The vertical singlet–triplet gap of thiazolo[5,4-d]thiazole, by partitioning

Thiazolo[5,4-d]thiazole, C₄H₂N₂S₂, has the SMILES c1nc2scnc2s1, whose order numbers its heavy atoms. It is held planar, with these (y, z) in Å and their images under (y, z) → (−y, −z): C1 (−0.23, 2.16), N2 (−1.23, 1.31), C3 (−0.69, 0.05), S4 (−1.36, −1.51). Hydrogens lie on the outer bisectors, with C–H = 1.09 Å. Ĥ is the Coulomb Hamiltonian of 10 π electrons (62 more are frozen) in 8 orbitals: π₁² π₂² π₃² π₄² π₅² of Hartree–Fock (RHF) in cc-pVDZ, and the 3 virtual π combinations closest to the STO-3G space. Its rounded integrals define a finite-basis problem, not the continuum one. Energies are in mEh, with totals counted from E(RHF) = −1056.576 Eh. The Fock levels are π₁ −616 (20% each on C3 and C7), π₂ −520 (20% each on C1 and C5), π₃ −441 (30% each on S4 and S8), π₄ −364 (31% each on S4 and S8), π₅ −325 (25% each on C3 and C7), π₆ 164 (25% each on C1 and C5), π₇ 254 (21% each on C1 and C5) and π₈ 332 (30% each on C3 and C7). Percentages are uncertified weights of orbitals on atoms and, below, of vectors in excitations i → a of the RHF determinant (only the largest are listed). The active orbitals are then relaxed to minimize the mean energy of the two states below (CASSCF), and keep their names.

Bound G = E(triplet) − E(singlet) between the lowest states of each spin in these orbitals (labels in C₂h), from growing sets of perturbatively selected configurations. Bounds are rounded outwards. Widths are taken from the printed bounds; other table entries, intermediate steps and diagnostics use unrounded values.

As an exception, the bounds on G come from the printed bounds on the two energies. The Ritz bound U is rounded up.

Each set starts from the heaviest configuration in its spin's lowest state, as found by an untimed diagonalization. The kept configurations give a Ritz bound U, with residual r. Replacing Ĥ's block among the others by anything smaller gives a lower bound, as a small Schur complement. Two choices are a flat floor q, and a scaled diagonal U + κ(D − U), with D each configuration's mean energy. The best q and κ are found from that whole block, and proved by Cholesky factorizations. For small r, the scaled bound is usually about U − e₂/κ, where e₂ = Σr²/(D − U) is the second-order correction.

The singlet (600 ¹Ag states) starts from RHF's occupations. Its largest second-order terms are 6.89 (π₅² → π₆²), 6.00 (π₄ π₅ → π₆ π₈) and 4.83 (π₂ π₅ → π₆ π₇). With a residual norm of 249.60 and q = 167, the flat bound is 85.20 − √(81.80² + 249.60²) ≈ −177.5.
kept | ms | U | ‖r‖ | q | flat bound | e₂ | κ | scaled bound | state that limits κ
1 | 200 | 3.4 | 250 | 167 | −177.5 | 73.7 | 0.27 | −155.3 | 21% π₅ → π₇
6 | 170 | −16.5 | 229 | 199 | −165.4 | 54.9 | 0.35 | −134.7 | 17% π₃ → π₆
16 | 180 | −37.2 | 192 | 216 | −146.8 | 36.5 | 0.39 | −118.8 | 15% π₃ → π₆
50 | 180 | −68.6 | 113 | 266 | −114.6 | 9.93 | 0.50 | −91.4 | 10% π₄ π₅ → π₆²
123 | 190 | −77.5 | 65.7 | 461 | −86.9 | 2.54 | 0.56 | −82.6 | 3.6% π₄² π₅ → π₆² π₇
271 | 380 | −79.96 | 32.9 | 499 | −82.10 | 0.601 | 0.65 | −80.96 | 7.1% π₂ π₃² → π₆ π₇²
With 123 kept, the scaled bound is 2.0 under the uncertified −80.638, and the flat one 6.3. Plain U − e₂ is no bound: with 1 kept it gives −70.3, above that −80.638.

The triplet (768 ³Bu states) starts from π₅ → π₆. Left outside is a state that is 62% π₄ → π₆, too low for a useful κ. With a residual norm of 234.17 and q = 117, the flat bound is 136.77 − √(19.77² + 234.17²) ≈ −98.3.
kept | ms | U | ‖r‖ | q | flat bound | e₂ | κ | scaled bound | state that limits κ
1 | 180 | 156.6 | 234 | 117 | −98.3 | – | – | – | 62% π₄ → π₆
5 | 350 | 133.0 | 224 | 254 | −41.7 | 64.8 | 0.26 | −11.7 | 30% π₄ → π₈
24 | 330 | 108.4 | 204 | 315 | −27.6 | 44.6 | 0.33 | 0.9 | 13% π₄ π₅ → π₆ π₇
62 | 320 | 84.8 | 169 | 366 | −9.0 | 26.4 | 0.40 | 20.0 | 9.7% π₄² → π₆ π₇
152 | 400 | 60.3 | 90.3 | 466 | 34.7 | 5.89 | 0.54 | 47.4 | 11% π₃ π₄ → π₇²
347 | 730 | 54.8 | 55.1 | 706 | 49.5 | 1.86 | 0.66 | 51.7 | 5.3% π₂ π₃² → π₆ π₇ π₈
With 152 kept, the scaled bound is 5.2 under the uncertified 52.601, and the flat one 18. Plain U − e₂ is no bound: with 5 kept it gives 68.2, above that 52.601. Ignoring the signs outside the kept 152, as Gershgorin's discs do, would cut κ from 0.54 to −0.76.

Factorizations show that no other symmetry of either spin in this space falls below its bound. Row by row, with the better lower bound, G lies in [−101.7, 311.9], [4.8, 267.7], [38.1, 227.2], [88.6, 176.2], [124.9, 142.9] and [131.66, 135.76]. The last is [3.58, 3.70] eV, with a width of 3.1% of the uncertified |G| = 133.2 mEh. In this space the singlet is lower, as row 2 is the first to show.